The double occupancy of C3 in [4]radialene from energy bounds alone

[4]Radialene, C₈H₈, is the planar ring C(CH₂)–C(CH₂)–C(CH₂)–C(CH₂), numbered 1 to 4 in that order, with C5 on C1, C6 on C2, C7 on C3 and C8 on C4. The ring atoms lie on a circle in the yz plane, with z pointing from its centre to C1 and numbers increasing from +z towards +y, and outside bonds are radial (120° angles within substituents). Its bonds, and their symmetric copies, are C1–C2 = 1.50, C1–C5 = 1.34 and C–H = 1.09 Å. Ĥ is the Coulomb Hamiltonian of 8 π electrons (48 more are frozen) in 8 orbitals: π₁² π₂² π₃² π₄² of Hartree–Fock (RHF) in cc-pVDZ, and the 4 virtual π combinations closest to the STO-3G space. Its rounded integrals define a finite-basis problem, not the continuum one. Energies are in mEh, with totals counted from E(RHF) = −307.511 Eh. The Fock levels are π₁ −514, π₂ −371, π₃ −371, π₄ −297, π₅ 155, π₆ 293, π₇ 293 and π₈ 483. Percentages are uncertified weights of vectors in excitations i → a of the RHF determinant (only the largest are listed).

ψ is the lowest of 492 ¹Ag states (in D₂h), and A is the double occupancy of C3, n↑n↓ in its atomic π orbital, averaged over its D₂h images. Operators are projected on these states. Atomic orbitals are the valence STO-3G functions, projected on the active orbitals and Löwdin-orthogonalized. Enclose ⟨A⟩ in ψ from the concavity of the lowest energy of Ĥ + λA, using a sharp floor under the second level and these trial states, found anew at each λ in fixed orbitals: configuration interaction with at most a given number of unpaired electrons, the seniority. Bounds are rounded outwards. Widths are taken from the printed bounds; other table entries, intermediate steps and diagnostics use unrounded values.

As exceptions, the worked example's bounds on ⟨A⟩, its δ, each λ* and ratios quoted in the text come from the printed numbers. The Ritz bound U is rounded up, and Temple's L down.

The RHF value is 0.242. A's spectrum lies between A₋ = 0 and A₊ = 1. With ψ as a trial state, the lowest ¹Ag level of Ĥ + λ(A − 0.24) obeys E₀(λ) ≤ E₀(0) + λ(⟨A⟩ − 0.24). So ⟨A⟩ is enclosed by a Ritz bound U ≥ E₀(0) and Temple's L = E − σ²/(β − E) ≤ E₀(±λ), where E and σ are a trial state's mean energy and spread. β is the second level (at λ = 0, 34% π₄² → π₅²) rounded down, and is proved by an untimed Cholesky factorization after lifting the lowest state. λ is in mEh.

Seniority 4 (398 functions) has U = −101.1. At λ = 500, L = −155.87 − 99.060²/(158 + 155.87) ≈ −187.2, so ⟨A⟩ ≥ 0.24 + (−187.2 + 101.1)/500 ≈ 0.06. At λ = −200, L = −91.33 − 59.881²/(229 + 91.33) ≈ −102.6, so ⟨A⟩ ≤ 0.24 + (−101.1 + 102.6)/200 ≈ 0.25.
λ | E | σ | β | L | ⟨A⟩
−1000 | −183.6 | 116 | 38 | −244.7 | ≤ 0.39
−500 | −96.9 | 66.3 | 192 | −112.2 | ≤ 0.27
−200 | −91.3 | 59.9 | 229 | −102.6 | ≤ 0.25
−100 | −95.1 | 62.9 | 232 | −107.2 | ≤ 0.31
0 | −101.1 | 67.6 | 230 | −115.0 | –
100 | −109.1 | 73.3 | 218 | −125.6 | ≥ −0.01
200 | −118.8 | 79.6 | 205 | −138.4 | ≥ 0.05
500 | −155.9 | 99.1 | 158 | −187.2 | ≥ 0.06
1000 | −236.1 | 128 | 62 | −291.0 | ≥ 0.05
2000 | −431.2 | 169 | −157 | −535.9 | ≥ 0.02

Summed over excited states, the uncertified curvature −E₀″(0) is χ = 2×0.0996²/487 (36% π₃ → π₇) + 2×0.0993²/530 (37% π₃ → π₇) + 2×0.0767²/545 (41% π₁ → π₅) + 2×0.0740²/669 (26% π₁ π₄ → π₅²) + … ≈ 0.000208. If the uncertainty δ = U − L(0) = 13.9 and χ stayed constant, ±λ would give a width of 2δ/λ + χλ, which is least, 0.15, at λ* = √(27.8/0.000208) ≈ 370. Of the actual 0.19, rounding aside, about 56% comes from the errors of L, 36% from curvature and the rest from the error of U.

For each trial space, trying round λ in a range set by λ*, the excitation gap and A's spread, and with the width in units of 0.0753, the distance from RHF's 0.2417 to the uncertified true 0.1664:
trial | dimension | ms each | δ | λ* | best λ tried | lower | upper | width
RHF | 1 | <0.1 | 330 | 1800 | ±500 | A₋ | 1.0 | 13
seniority 0 | 70 | 0.6 | 270 | 1600 | ±500 | A₋ | 0.9 | 12
seniority 2 | 230 | 3 | 280 | 1600 | 2000, −1000 | A₋ | 0.7 | 9.3
seniority 4 | 398 | 8 | 14 | 370 | 500, −200 | 0.06 | 0.25 | 2.5
seniority 6 | 478 | 13 | 6.0 | 240 | ±200 | 0.10 | 0.22 | 1.6

From seniority 4 to seniority 6, δ shrinks 2.3-fold and the width 1.6-fold. The RHF value, 0.242, is first excluded by seniority 6, and that proves that correlation in this space lowers ⟨A⟩ by 0.02 to 0.15.